A pseudospin-9/2 Bose gas with collision energies 5, 7, 0, 2, 2: bounds for all particle numbers

N bosons share the 10 states of a pseudospin f = 9/2, such as the lowest Landau level of a sphere with 9 vortices. With n_F the number of pairs of total spin F = 1, 3, 5, 7, 9,
H = 5 n₁ + 7 n₃ + 2 n₇ + 2 n₉.
Bound the ground-state energy E_N for every N, and the energy per pair e = lim 2E_N/N².

Bounds are rounded outwards (lower ones down, upper ones up). Gaps and percentages come from the printed numbers.

The energy per pair is linear in the fractions x_F of pairs with each F, and any condensate bounds it from above. In one Zeeman state the x_F are squared Clebsch–Gordan coefficients, and the energies are about 2 for |9/2⟩, 2 for |7/2⟩, 1.354 for |5/2⟩, 2.807 for |3/2⟩ and 2.846 for |1/2⟩. The lowest has x = (0, 0, 21/65, 56/221, 36/85) and the energy 88/65. Among all superpositions of two Zeeman states, the following have the two lowest interior minima. The state √p |7/2⟩ + √(1 − p) |3/2⟩ has 2 p² + (1204/429) (1 − p)² + (132/65) p(1 − p), which is at most 1.651 at p = 0.645. The state √p |9/2⟩ + √(1 − p) |−1/2⟩ has 2 p² + (37/13) (1 − p)² + (28/13) p(1 − p), which is 766/455 ≤ 1.684 at p = 23/35. A search over all 10 amplitudes finds nothing below the best of these, so e ≤ 1.354, with x ≈ (0, 0, 0.323, 0.253, 0.424).

For k = 1, …, 9, the rank-k multipole's square, N + 2 Σ R_k(F) n_F with the 6j symbol R_k(F) = 10{9/2 9/2 F; 9/2 9/2 k}, isn't negative. So G_k = Σ R_k(F) x_F ≥ −1/(N − 1), which tends to 0. Minimizing over the x_F under such conditions bounds e from below. Start from e ≥ 0 at x₅ = 1, and each time impose the violated one that gains most. Bounds come from the unrounded minima.
1. G₅ = (−338 x₁ + 387 x₃ − 339 x₅ + 376 x₇ + 36 x₉)/858 is −0.395 there. Imposing G₅ ≥ 0 gives e ≥ 0.948, at x₅ = 376/715 and x₇ = 339/715. In its place, G₂ (which was −0.29) would give 0.690, G₁ (which was −0.39) would give 0.650 and G₄ (which was −0.020) would give 0.142.
2. G₂ = (58 x₁ + 23 x₃ − 19 x₅ − 32 x₇ + 36 x₉)/66 is −0.381 there. Imposing G₂ ≥ 0 gives e ≥ 1.335, at x₅ ≈ 0.332, x₇ ≈ 0.261 and x₉ ≈ 0.407. In its place, G₁ (which was −0.14) would give 1.095.
All 9 now hold. As Σ x_F = 1,
5 x₁ + 7 x₃ + 2 x₇ + 2 x₉ = 434/325 + (66/25) G₅ + (66/65) G₂ + (1239/325) x₁ + (103/25) x₃,
so for every N, (434/325) N(N − 1) − (1188/325) N ≤ 2E_N ≤ (88/65) N(N − 1).

Unrounded, the best condensate has, for k ≤ 8, G₁ ≈ 0.25, G₂ ≈ 0.015, G₃ ≈ 0.20, G₄ ≈ 0.11, G₅ ≈ 0.0012, G₆ ≈ 0.12, G₇ ≈ 0.17, G₈ ≈ 0.082. With its energy rounded up to 1.354, the excess of 0.019 over 1.335 comes from the certificate's terms (multiplier times value in the unrounded state), led by (66/65)·0.0152 for G₂ (81%) and (66/25)·0.00117 for G₅ (16%). The other 3% is rounding.

Any q of the bosons have at least the q-particle ground energy, so that energy per pair also bounds e. It can be taken for the plain H, or after subtracting the best multiples of the G_k.
q | levels | e ≥, plain | e ≥, with G_k | gap | time
2 | 5 | 0.000 | 1.335 | 1.8% | <1 ms
3 | 15 | 0.820 | 1.335 | 1.8% | 50 ms
4 | 43 | 0.942 | 1.335 | 1.8% | 0.1 s
6 | 227 | 1.123 | 1.335 | 1.8% | 0.3 s
8 | 910 | 1.194 | 1.335 | 1.8% | 2 s
Gaps are shares of 12/5 − 1.354, the gain over the mean pair energy. So 1.335 ≤ e ≤ 1.354. With the energy capped at that upper bound, the linear program proves that the optimal condensate has x₁ ≤ 0.005 and a spin per boson, √(24.75 G₁), of 2.37 to 2.52.

At finite N, the bounds on E_N are:
N | ≥ (same certificate) | ≥ (linear program at this N) | ≤ (diagonalization) | ≤ (condensate)
5 | 4.2 | 4.2 | 10.8 | 13.6
6 | 9.0 | 9.0 | 16.9 | 20.4
8 | 22.7 | 22.7 | 33.5 | 38.0
9 | 31.6 | 31.6 | 43.8 | 48.8
12 | 66.2 | 66.2 | 82.8 | 89.4